Spectral gap of a quantum graph with 14 vertices and 18 wires

The wires are AC, BE, BL, FI, GJ of length 1; CF, DF, EH, HJ, JN of length 2; AB, AK, CD, DI, EG, FG, GH, IM of length 4. The Hamiltonian is −d²/dx², with ψ continuous and outgoing slopes that add up to zero at each vertex, so λ₁ = 0. Bound the gap λ₂. Then enclose the next levels.

Bounds are rounded outwards (lower ones down, upper ones up). Percentages and ratios come from the printed bounds.

Cutting AK, BL, IM or JN disconnects the graph, so rearrangement compares it only with an interval of the same length 47 (Nicaise): λ₂ ≥ π²/2209 ≥ 0.00446.

From above, take ψ linear on each wire, with A = 2, B = −3, C = 3, D = 4, E = −4, F = 3, G = −4, H = −5, I = 4, J = −5, K = 3, L = −3, M = 6, N = −5.

wire | ℓ | ∫ψ′² | ∫ψ | ∫ψ²
AB | 4 | 25/4 | −2 | 28/3
AC | 1 | 1 | 5/2 | 19/3
AK | 4 | 1/4 | 10 | 76/3
BE | 1 | 1 | −7/2 | 37/3
BL | 1 | 0 | −3 | 9
CD | 4 | 1/4 | 14 | 148/3
CF | 2 | 0 | 6 | 18
DF | 2 | 1/2 | 7 | 74/3
DI | 4 | 0 | 16 | 64
EG | 4 | 0 | −16 | 64
EH | 2 | 1/2 | −9 | 122/3
FG | 4 | 49/4 | −2 | 52/3
FI | 1 | 1 | 7/2 | 37/3
GH | 4 | 1/4 | −18 | 244/3
GJ | 1 | 1 | −9/2 | 61/3
HJ | 2 | 0 | −10 | 50
IM | 4 | 1 | 20 | 304/3
JN | 2 | 0 | −10 | 50
all | 47 | 101/4 | 1 | 1967/3

With its mean removed, λ₂ ≤ (101/4)/(1967/3 − 1²/47) = 14241/369784 ≤ 0.03852.

On all such functions, ∫ψ′² − 0.036∫ψ² has the diagonal (1.392, 2.178, 1.666, 0.88, 1.666, 2.142, 1.594, 1.154, 1.392, 1.94, 0.202, 0.988, 0.202, 0.476) and the off-diagonals −1.006 for ℓ = 1, −0.512 for ℓ = 2 and −0.274 for ℓ = 4. Of its pivots 1.39, 2.12, 0.921, 0.798, 1.18, 1.30, 1.46, 0.821, 0.057, −1.08, 0.512, 0.480, 0.146, 0.045, one is negative, so these functions' gap exceeds 0.036. The rest of a general ψ vanishes at the vertices, adds its energy without a cross term, and costs at least π²/16. By Cauchy–Schwarz, 1/λ₂ ≤ 1/0.036 + 16/π², so λ₂ ≥ 0.03401. Dividing the wires into equal elements, the same two arguments give:

length | nodes | lower | upper | width/upper | time
1 | 43 | 0.03672 | 0.03686 | 0.38% | 2 ms
1/2 | 90 | 0.036739 | 0.036774 | 0.095% | 5 ms
1/4 | 184 | 0.0367439 | 0.0367526 | 0.024% | 20 ms
1/8 | 372 | 0.0367451 | 0.0367473 | 0.0060% | 0.1 s

On a wire of length ℓ, a solution of energy k² is fixed by its end values, which allows an exact count. The number of levels below k² is Σ⌊kℓ/π⌋ plus the number of negative Gaussian pivots of the vertex matrix with diagonal Σ cot kℓ and off-diagonals −1/sin kℓ.

Here every kℓ is below π, so only the pivots count.

k | pivots, A to N | count
0.19169 | 7.23, 11.1, 4.76, 4.12, 6.12, 6.68, 7.57, 4.24, 0.064, −39.7, 1.96, 2.29, 0.692, 6.2×10⁻⁵ | 1
0.1917 | 7.23, 11.1, 4.76, 4.12, 6.12, 6.67, 7.57, 4.24, 0.063, −40.0, 1.96, 2.28, 0.691, −0.00046 | 2

The count alone gives 0.0367450 ≤ λ₂ ≤ 0.0367489, and its lower bound is 8.2 times the first one. The elements' best lower and upper bounds are sharper, so in all 0.0367451 ≤ λ₂ ≤ 0.0367473.

The same count encloses the next levels, here beside Friedlander's lower bound (nπ/94)² and the levels ((n − 1)π/47)² of an interval, which are no bound in general.

n | Friedlander | interval | lower | upper
3 | 0.0100 | 0.0179 | 0.07211 | 0.07212
4 | 0.0178 | 0.0402 | 0.1500 | 0.1501
5 | 0.0279 | 0.0715 | 0.1752 | 0.1753
6 | 0.0402 | 0.112 | 0.3386 | 0.3387
7 | 0.0547 | 0.161 | 0.3658 | 0.3659
8 | 0.0714 | 0.219 | 0.3970 | 0.3971
9 | 0.0904 | 0.286 | 0.4534 | 0.4535
10 | 0.111 | 0.362 | 0.5985 | 0.5986
11 | 0.135 | 0.447 | 0.6291 | 0.6292
12 | 0.160 | 0.541 | 0.8475 | 0.8476